Consistent marginals for the spin-(1, ½) Heisenberg chain with three-site exchange

Each cell n ∈ ℤ has spins aₙ and bₙ of lengths 1 and ½ (ħ = 1), and

H = Σₙ [aₙ·bₙ + bₙ·aₙ₊₁ + 0.05 {bₙ·aₙ₊₁, aₙ₊₁·bₙ₊₁}],

where braces are an anticommutator. Bound the ground-state energy per cell, e, by requiring a cluster's density matrix to look translation invariant.

Gaps and percentages come from the printed, rounded numbers, unless stated otherwise.

On the consecutive sites a₁, b₁, a₂, b₂, a₃, b₃ (written a₁…b₃), sharing each term equally among its copies gives

K = (1/3) (a₁·b₁ + a₂·b₂ + a₃·b₃) + (1/2) (b₁·a₂ + b₂·a₃) + (1/40) ({b₁·a₂, a₂·b₂} + {b₂·a₃, a₃·b₃}),

whose translates add up to H. The lowest sectors of K begin at −1.339 for total spin ½ (13 multiplets), −1.4990 for 3/2 (17) and −1.142 for 5/2 (12). So e ≥ −1.4990 (bounds are verified and rounded outwards). Averaged over translations, the true state has the same reduced density matrix (marginal) on a₁…b₂ and a₂…b₃, and minimizing ⟨K⟩ under that condition raises the bound to −1.4171. To see what matters, each row below requires one more operator to have the same mean on all its copies in the cluster. Each was picked for its gain and simplicity, from up to 13 tried at that step.

operator | copies' means in the previous optimal density matrix | e ≥ | part of the full gain so far | lost if only this row is dropped (from unrounded values)
aₙ·bₙ | −0.65, −0.53, −0.98 | −1.4301 | 84% | 67%
aₙ·bₙ₊₁ | −0.35, −0.59 | −1.4230 | 93% | 15%
aₙ·aₙ₊₁ | 0.938, 0.884 | −1.4176 | 99% | 7%

The multipliers of these conditions add terms that cancel between translates. Rounded, they give the certificate

K′ = 0.42 a₁·b₁ + 0.48 a₂·b₂ + 0.1 a₃·b₃ + 0.5 b₁·a₂ + 0.5 b₂·a₃ + 0.025 {b₁·a₂, a₂·b₂} + 0.025 {b₂·a₃, a₃·b₃} + 0.08 a₁·b₂ − 0.08 a₂·b₃ + 0.14 a₁·a₂ − 0.14 a₂·a₃.

The lowest sectors of K′ begin at −1.409 for total spin ½, −1.4179 for 3/2 and −1.414 for 5/2. So e ≥ −1.4179. The last row's −1.4176 uses the multipliers before rounding, and the full −1.4171 uses all the conditions, in separate certificates.

On a₁…a₄, equal shares give −1.4280, and equal marginals on a₁…a₃ and a₂…a₄ give −1.4105.

operator | copies' means in the previous optimal density matrix | e ≥ | part of the full gain so far | lost if only this row is dropped (from unrounded values)
aₙ·bₙ | −0.81, −0.73, −0.66 | −1.4226 | 31% | 12%
aₙ·aₙ₊₁ | 0.925, 0.857, 0.936 | −1.4181 | 57% | 17%
bₙ·aₙ₊₂ | −0.386, −0.318 | −1.4154 | 72% | 22%
aₙ·bₙ₊₁ | −0.304, −0.382 | −1.4136 | 82% | 12%
bₙ·aₙ₊₁ | −0.732, −0.726, −0.735 | −1.4117 | 93% | 13%
(aₙ·aₙ₊₁)² | 1.007, 1.002, 1.007 | −1.4114 | 95% | 0.8%
{aₙ₊₁·aₙ, aₙ·bₙ₊₁} (anticommutator) | −1.092, −1.086 | −1.4113 | 95% | 0.8%

Rounded, the multipliers of these conditions give

K″ = 0.037 a₁·b₁ + 0.876 a₂·b₂ + 0.087 a₃·b₃ + 0.15 b₁·a₂ + 0.817 b₂·a₃ + 0.033 b₃·a₄ + 0.025 {b₁·a₂, a₂·b₂} + 0.025 {b₂·a₃, a₃·b₃} + 0.036 a₁·a₂ − 0.089 a₂·a₃ + 0.053 a₃·a₄ − 0.116 b₁·a₃ + 0.116 b₂·a₄ + 0.146 a₁·b₂ − 0.146 a₂·b₃ − 0.038 (a₁·a₂)² − 0.033 (a₂·a₃)² + 0.071 (a₃·a₄)² − 0.047 {a₂·a₁, a₁·b₂} + 0.047 {a₃·a₂, a₂·b₃}.

The lowest sectors of K″ begin at −1.405 for total spin ½, −1.41132 for 3/2 and −1.41125 for 5/2. So e ≥ −1.4114. The last row's −1.4113 uses the multipliers before rounding, and the full −1.4105 uses all the conditions, in separate certificates.

Matrix-product states of bond dimension χ give e ≤ −1.4007 (χ = 2), −1.40807 (χ = 4) and −1.40829 (χ = 8 to 32). The best product state found has −0.97500, so the correlation energy is about 0.43329. The table's three lower bounds impose no condition, equal means for the terms of H, and equal marginals. The gap from the third to −1.40829 is given relative to the correlation energy.

best cluster tried of each length | states | no condition | terms of H | marginals | gap | time
b₁a₂b₂ | 12 | −1.9 | −1.9 | −1.9 | 113% | 0.3 s
a₁…b₂ | 36 | −1.542 | −1.456 | −1.456 | 11% | 0.06 s
a₁…a₃ | 108 | −1.440 | −1.430 | −1.430 | 5.0% | 0.1 s
a₁…b₃ | 216 | −1.4990 | −1.429 | −1.4171 | 2.0% | 0.1 s
a₁…a₄ | 648 | −1.4280 | −1.421 | −1.4105 | 0.51% | 0.3 s
a₁…b₄ | 1296 | −1.475 | −1.420 | −1.4105 | 0.51% | 0.4 s
a₁…a₅ | 3888 | −1.423 | −1.4158 | −1.40889 | 0.14% | 6 s

Hence −1.40889 ≤ e ≤ −1.40829. The lower bound comes from the marginals on a₁…a₅, by a separate certificate that is not printed. On a₁…a₅, operators outside H close 92% of the gap left at −1.4158.

uncertified mean | optimum on 6 spins | on 9 | trial state
aₙ·bₙ | −0.731 | −0.727 | −0.727
bₙ·aₙ₊₁ | −0.731 | −0.727 | −0.727
{bₙ·aₙ₊₁, aₙ₊₁·bₙ₊₁} | 0.897 | 0.905 | 0.907
aₙ·bₙ₊₁ | −0.388 | −0.326 | −0.321
aₙ·aₙ₊₁ | 0.899 | 0.866 | 0.862

The optimum has entropy 2.00 bits on a₁…b₃ but 2.42 on a₁…b₂, a drop that no translation-invariant state can have.

With coefficient g on O = {bₙ·aₙ₊₁, aₙ₊₁·bₙ₊₁}, equal marginals within a₁…b₄ and freshly optimized trial states with χ ≤ 16 give:

g | e ≥ | e ≤ | product state | gap | ⟨O⟩ at the optimum | in the trial state
0.025 | −1.4332 | −1.4310 | −0.9875 | 0.50% | 0.913 | 0.916
0.05 | −1.4105 | −1.40829 | −0.97500 | 0.51% | 0.903 | 0.907
0.075 | −1.3880 | −1.3857 | −0.9625 | 0.54% | 0.893 | 0.897
0.1 | −1.3659 | −1.3634 | −0.9500 | 0.60% | 0.881 | 0.887
0.15 | −1.3224 | −1.3196 | −0.9250 | 0.71% | 0.854 | 0.863